A particle in a polyomino of 13 squares

A B C D ·
E F G H I
J K L M ·

A to M are unit squares. Bound the lowest eigenvalue λ of the continuum −∇² in the lettered region, with ψ = 0 on its walls. Then bound the probabilities of some well-occupied squares.

Bounds, including those on probabilities, are rounded outwards (lower ones down, upper ones up). Gaps and the probabilities' ranges come from the printed bounds.

Enlarging the region lowers λ, so the enclosing 5×3 box gives λ ≥ π²(1/25 + 1/9) ≥ 1.491. Rounding it into a disc of the same area 13 also lowers it (Faber–Krahn), so λ ≥ 2.4048²π/13 ≥ 1.397. Along a wall-to-wall chord of length ℓ, the kinetic energy is at least π²/ℓ² per unit probability. Summed over the axis-parallel chords through a point, 1/ℓ² is 1/25 + 1/9 = 34/225 in E, F, G and H; 1/16 + 1/9 = 25/144 in A, B, C, D, J, K, L and M; 1/25 + 1 = 26/25 in I. So λ ≥ 34π²/225 ≥ 1.491.

The inscribed 4×3 rectangle ABCDEFGHJKLM gives λ ≤ 25π²/144 ≤ 1.714. A better trial state mixes the normalized ground states of two rectangles, each extended by zero: u₁ on ABCDEFGHJKLM (4×3, level 1.714) and u₂ on EFGHI (5×1, level 10.27). Where they overlap, (∫uᵢuⱼ, ∫∇uᵢ·∇uⱼ) is (0.665, 0.994) for u₁u₂. These are rounded to the safe side, and ψ = 50u₁ + u₂ has ∫ψ² ≥ 2567.5 and ∫|∇ψ|² ≤ 4394.67, so λ ≤ 1.712.

Hersch's method gives each shared edge its own number p, and adds p∫ψ² over that edge to the energy on one side and −p∫ψ² on the other, which changes nothing in total. Each square then separates into intervals with these Robin coefficients at their ends (∞ at walls), and λ is at least the lowest square's level. The table gives each interval's two coefficients and its ground state, with rounded constants and coordinates measured within the square, and adds up the exact levels, each rounded down.

square | x ends: ground state | y ends: ground state | level ≥
A | (∞, −0.803): sin(0.754x) | (−0.605, ∞): sin(1.05(1−y)) | 0.568 + 1.095 = 1.663
B | (0.803, −0.047): cos(0.754x − 0.82) | (−0.605, ∞): sin(1.05(1−y)) | 0.569 + 1.095 = 1.664
C | (0.047, 0.597): cos(0.741x − 0.063) | (−0.598, ∞): sin(1.06(1−y)) | 0.549 + 1.113 = 1.662
D | (−0.597, ∞): sin(1.06(1−x)) | (−0.81, ∞): sin(0.741(1−y)) | 1.116 + 0.548 = 1.664
E | (∞, −0.804): sin(0.752x) | (0.605, 0.605): cos(1.05y − 0.52) | 0.565 + 1.097 = 1.662
F | (0.804, −0.05): cos(0.752x − 0.82) | (0.605, 0.605): cos(1.05y − 0.52) | 0.565 + 1.097 = 1.662
G | (0.05, 0.633): cos(0.760x − 0.066) | (0.598, 0.598): cos(1.04y − 0.52) | 0.577 + 1.085 = 1.662
H | (−0.633, 2.883): sin(0.491(1−x) + 0.17) | (0.81, 0.81): cos(1.19y − 0.60) | 0.241 + 1.423 = 1.664
I | (−2.883, ∞): sinh(2.86(1−x)) | (∞, ∞): sin(πy) | −8.205 + 9.869 = 1.664
J | (∞, −0.803): sin(0.754x) | (∞, −0.605): sin(1.05y) | 0.568 + 1.095 = 1.663
K | (0.803, −0.047): cos(0.754x − 0.82) | (∞, −0.605): sin(1.05y) | 0.569 + 1.095 = 1.664
L | (0.047, 0.597): cos(0.741x − 0.063) | (∞, −0.598): sin(1.06y) | 0.549 + 1.113 = 1.662
M | (−0.597, ∞): sin(1.06(1−x)) | (∞, −0.81): sin(0.741y) | 1.116 + 0.548 = 1.664

Hence λ ≥ 1.662, set by C, E, F, G and L. Subdividing tightens this. Each row below uses the optimal p on its grid for the lower bound, and Rayleigh–Ritz with piecewise biquadratic functions for the upper one. Graded parts grow as 1:3:5:… from both ends.

parts per side | numbers p | functions | lower | upper | gap/upper | time
1 | 18 | 37 | 1.663 | 1.685 | 1.3% | 7 ms
2 equal | 88 | 177 | 1.667 | 1.681 | 0.83% | 20 ms
4 equal | 384 | 769 | 1.6729 | 1.6795 | 0.39% | 40 ms
8 equal | 1600 | 3201 | 1.6760 | 1.6790 | 0.18% | 0.1 s
8 graded | 1600 | 3201 | 1.6773 | 1.6787 | 0.083% | 0.1 s
16 graded | 6528 | 13057 | 1.67825 | 1.67864 | 0.023% | 0.6 s

The certificate's 1.662 closes 91% of the gap between the chords' 1.491 and the upper bound 1.67864.

Add a potential ±v where the ground state has probability P. As a trial state it gives λ(±v) ≤ λ ± vP, so with λ ≤ 1.67864, Hersch's lower bounds on λ(+v) and λ(−v) confine P.

place | v | λ(+v) ≥ | λ(−v) ≥ | proved range of P | best trial state
G | 0.2 | 1.72752 | 1.62641 | 24.4% to 26.2% | 25.3%
F | 0.1 | 1.70126 | 1.65417 | 22.6% to 24.5% | 23.6%
C | 0.2 | 1.69378 | 1.66145 | 7.5% to 8.6% | 8.1%
B | 0.2 | 1.69274 | 1.66251 | 7.0% to 8.1% | 7.6%